Three-photon Rabi model with a Kerr term: can a converged truncation be trusted?

A doublet (σz = ±1, σ₊ = σ₋† = |↑⟩⟨↓|) couples to an untruncated oscillator a. In units of a's quantum,
H = a†a + σz + 0.0032a†²a² + 0.08(a³ + a†³)(σ₊ + σ₋).
Among the states that H connects to |0,↓⟩ (no quanta), the lowest level seems to settle when a few are kept. Is that plateau the sector's ground energy?

Bounds are rounded outwards (lower ones down, upper ones up). Gaps and percentages come from the printed numbers.

a³σ₊ annihilates |0,↓⟩, and a†³σ₊ and a†³σ₋ alternately generate |0,↓⟩, |3,↑⟩, |6,↓⟩, |9,↑⟩, |12,↓⟩, …. In this chain d(n) = ⟨n|H|n⟩ and β(n) = ⟨n−1|H|n⟩², counting sites from 0.
|6j,↓⟩: d(2j) = 6j − 1 + 0.0032(6j)(6j−1) = 0.1152j² + 5.9808j − 1, β(2j) = 0.0064(6j)(6j−1)(6j−2).
|6j+3,↑⟩: d(2j+1) = (6j+3) + 1 + 0.0032(6j+3)(6j+2) = 0.1152j² + 6.096j + 4.0192, β(2j+1) = 0.0064(6j+3)(6j+2)(6j+1).
Thus d = −1, 4.0192, 5.096, 10.2304, 11.4224, 16.672, 17.9792, 23.344, … and β = 0, 0.0384, 0.768, 3.2256, 8.448, 17.472, 31.3344, 51.072, ….

Cut after sites 1, 2, 3, 4, 6 and 8, the chain gives the upper bounds −1.00763899, −1.00783479, −1.00784471, −1.00784539, −1.00784545 and −1.00784546.

Further along, a flat wave of alternating sign has about this energy:
n | (d(n) + d(n+1))/2 | β(n+1) | β(n+2) | mean d minus both √β
2 | 7.6632 | 3.2256 | 8.448 | 2.96
4 | 14.0472 | 17.472 | 31.3344 | 4.27
10 | 34.5816 | 209.5104 | 274.176 | 3.55
20 | 73.4136 | 1524.9024 | 1757.184 | −7.56
40 | 168.3576 | 11620.6464 | 12499.2 | −51.2
100 | 591.4296 | 176277.1584 | 181582.848 | −255
200 | 1757.3496 | 1396266.2784 | 1417244.928 | −615
400 | 5817.1896 | 11114580.5184 | 11198009.088 | −863
1000 | 31820.7096 | 173145811.2384 | 173665421.568 | 5484

For any weight q > 0, a link can lower the energy by at most qψ(n)² + (β/q)ψ(n−1)², by a completed square. So H ≥ diag R, with R(n) = d(n) − q(n) − β(n+1)/q(n+1) and q(0) = 0. The weights q(2j) = 0.0025(6j)(6j−1) and q(2j+1) = 0.0025(6j+3)(6j+2) give
R(2j) = 0.1152j² + 5.9808j − 1 − 0.0025(6j)(6j−1) − 2.56(6j+1) = 0.0252j² − 9.3642j − 3.56,
R(2j+1) = 0.1152j² + 6.096j + 4.0192 − 0.0025(6j+3)(6j+2) − 2.56(6j+4) = 0.0252j² − 9.339j − 6.2358.
So the lowest energy is E ≥ R(372) = −873.482.

Now keep up to 420 sites exact. Positive Schur pivots on those sites prove each lower bound. With S = d(0) − E ≈ 867:
last site kept | lower (pivots) | upper (chain cut there) | gap/S | time
52 | −874 (tail) | −57 | 0.94 | 10 ms
101 | −874 (tail) | −212 | 0.76 | 20 ms
169 | −874 (tail) | −452 | 0.49 | 20 ms
246 | −874 (tail) | −684 | 0.22 | 30 ms
330 | −873.5 (tail) | −835.8 | 0.043 | 40 ms
419 | −867.9018 | −867.8935 | 9.6e-6 | 40 ms
(tail): set by the least R further out.

So the plateau is misleading: E lies at least 866.88 below −1.00784546. The last trial state peaks on site 356, |1068,↓⟩, with ⟨a†a⟩ ≈ 1070 and ⟨σz⟩ ≈ −2e-4, where the chain cut after site 8 has ⟨a†a⟩ ≈ 0.00503 and ⟨σz⟩ ≈ −0.997 (uncertified). The first bound is short by 0.64% of S.